Free energy of the Ising antiferromagnet in a field on a two-dimensional net with coordination 2, 4 and 5

The infinite net has sites A, B, C and D in each cell (x,y). The bonds are A–C, A–C(−1,−1), B–C, B–D, B–D(−1,0), B–D(0,−1), B–D(−1,−1), C–D and their translates, where a bare letter means cell 0. Each site has a spin + or −, and δᵢⱼ is 1 for equal spins and 0 otherwise, while uᵢ is 1 for + and 0 for −. The Boltzmann weight has a factor (2/3)^δᵢⱼ for each bond and (3/2)^uᵢ for each site. Up to a shift of the energy's zero, that is H = −ΣJσᵢσⱼ − hΣσᵢ with βJ = −0.203 and βh = 0.203. Z sums these weights on a box of N sites with free boundaries. Bound p = lim (ln Z)/N, which is −βf per site.

Bounds are rounded outwards (lower ones down, upper ones up). Gaps and percentages come from the printed numbers.

Give the states +, − independent probabilities (4/7, 3/7) on A; (5/9, 4/9) on B, C and D. By Gibbs–Bogoliubov, p is at least any state's entropy plus its mean log weight, here 0.6859 + 1.0132 ln(2/3) + (47/84) ln(3/2), so p ≥ 0.5019.

Order the sites by y, then x, then letter, and write the weight as a product of one factor W per site, which depends on that site and on a few earlier ones, its shield. Summing over the last site turns its W into a number R(shield), and so on backwards, so each site multiplies Z by between min R and max R. Moving a positive factor from some sites in one W to their translates in another leaves p unchanged, and can make R more even. Each site is numbered 0, and its shield 1, 2, … is the first k of its list, but always includes those before the semicolon, with which it interacts.
A: C(−1,−1); D(−1,0), D(0,−1), D(−1,−1), D(1,−1), D(2,−1), D(−2,0), C(−1,0), C(0,−1)
B: D(−1,0), D(0,−1), D(−1,−1); A, D(1,−1), D(2,−1), D(−2,0), C(−1,0), C(0,−1)
C: B, A; D(1,−1), D(−1,0), D(0,−1), D(2,−1), D(−2,0), C(−1,0), C(0,−1)
D: C, B; D(−1,0), D(1,−1), D(0,−1), D(2,−1), D(−2,0), C(−1,0), C(0,−1)

With nothing moved, only the sites that interact with site 0 matter.
A: W = (2/3)^(−u₀ + δ₀₁), so R(+) = 2, R(−) = 3/2 + 2/3 = 13/6.
B: W = (2/3)^(−u₀ + δ₀₁ + δ₀₂ + δ₀₃), so R(++−) = R(+−+) = R(−++) = 2×2/3 = 4/3, R(−−−) = 3/2 + 8/27 = 97/54, and otherwise R = 13/9.
C: W = (2/3)^(−u₀ + δ₀₁ + δ₀₂), so R(++) = R(+−) = R(−+) = 2/3 + 1 = 5/3, R(−−) = 3/2 + 4/9 = 35/18.
D: W = (2/3)^(−u₀ + δ₀₁ + δ₀₂), so R(++) = R(+−) = R(−+) = 2/3 + 1 = 5/3, R(−−) = 3/2 + 4/9 = 35/18.
Hence 2 × 4/3 × 5/3 × 5/3 ≤ e^(4p) ≤ 13/6 × 97/54 × 35/18 × 35/18, and 0.500 ≤ p ≤ 0.673.

At k = 1, move factors from 1,2 of D to 0,1 of C; 1 of A to 0 of C; 1 of B to 0 of D; 2 of B to 0 of D; 3 of B to 0 of D; 2 of C to 0 of A; 1 of C to 0 of B and 1 of D to 0 of C.
A: W = (2/3)^(−u₀ + δ₀₁) · (15/14)^u₁ · (16/17)^u₀, so R(+) = 120/119 + 15/14 = 495/238, R(−) = 24/17 + 2/3 = 106/51.
B: W = (2/3)^(−u₀ + δ₀₁ + δ₀₂ + δ₀₃) · (15/14)^(u₁ + u₂ + u₃) · (20/21)^u₀, so R(+++) = 0.521 + 1.230 = 1.751, R(++−) = R(+−+) = R(−++) = 0.729 + 0.765 = 1.494, R(+−−) = R(−+−) = R(−−+) = 1.0204 + 0.4762 ≈ 1.497, R(−−−) = 1.429 + 0.296 = 1.725.
C: W = (2/3)^(−u₀ + δ₀₁ + δ₀₂) · (13/12)^δ₀₁ · (14/15)^u₀ · (17/16)^u₂ · (21/20)^u₁ · (23/24)^u₀, so R(++) = 0.7207 + 1.1156 ≈ 1.836, R(+−) = 1.017 + 0.700 = 1.717, R(−+) = 0.9503 + 0.7674 ≈ 1.718, R(−−) = 1.342 + 0.481 = 1.823.
D: W = (2/3)^(−u₀ + δ₀₁ + δ₀₂) · (12/13)^δ₁₂ · (14/15)^(3u₀) · (24/23)^u₁, so R(++) = 0.522 + 0.963 = 1.485, R(+−) = 0.848 + 0.696 = 1.544, R(−+) = 0.813 + 0.667 = 1.480, R(−−) = 1.126 + 0.410 = 1.536.
Hence, rounding outwards, 106/51 × 1.494 × 1.717 × 1.479 ≤ e^(4p) ≤ 495/238 × 1.751 × 1.837 × 1.545, and 0.516 ≤ p ≤ 0.584.

Next, arbitrary moved factors are optimized for each side separately, the lower one by a local search. The upper bound is then the Markov entropy decomposition, which replaces the entropy per site by that of a site given its shield. Gaps are relative to Δ = p − 0.4904, the gain over uniformly random states, which is 0.0502 at the midpoint of the best bounds.
k | shield states | p ≥ | p ≤ | gap/Δ | time
1 | 18 | 0.523 | 0.575 | 104% | 0.2 s
2 | 20 | 0.523 | 0.575 | 104% | 0.2 s
3 | 32 | 0.523 | 0.560 | 74% | 0.2 s
4 | 64 | 0.531 | 0.551 | 40% | 0.3 s
5 | 128 | 0.5396 | 0.5416 | 4.0% | 0.3 s
6 | 256 | 0.5400 | 0.5412 | 2.4% | 0.4 s
7 | 512 | 0.54026 | 0.54090 | 1.3% | 0.7 s
8 | 1,024 | 0.54032 | 0.54083 | 1.0% | 2 s
9 | 2,048 | 0.54045 | 0.54070 | 0.50% | 14 s

The Bethe approximation, 0.5419, lies 2.4% of Δ above the best upper bound. At k = 7, the upper bound is 0.673 with nothing moved, 0.5883 with one-site factors, 0.54168 with pairs, 0.54101 with triples and 0.54090 with four-site factors, as with all factors.

The local distribution that attains the k = 9 upper bound has, uncertified, ⟨δᵢⱼ⟩ = 0.411 and ⟨uᵢ⟩ = 0.553, against 0.507 and 0.560 in the product state. With the weight (3/2)^(uᵢ) changed to w^(uᵢ), the bounds on p are these.
w | product state ≥ | k = 7 ≥ | k = 7 ≤
8/7 | 0.355 | 0.39473 | 0.39540
5/4 | 0.402 | 0.44162 | 0.44229
4/3 | 0.437 | 0.47604 | 0.47670
3/2 | 0.501 | 0.54026 | 0.54090
5/3 | 0.561 | 0.59923 | 0.59985
2 | 0.668 | 0.70467 | 0.70525
3 | 0.921 | 0.95443 | 0.95487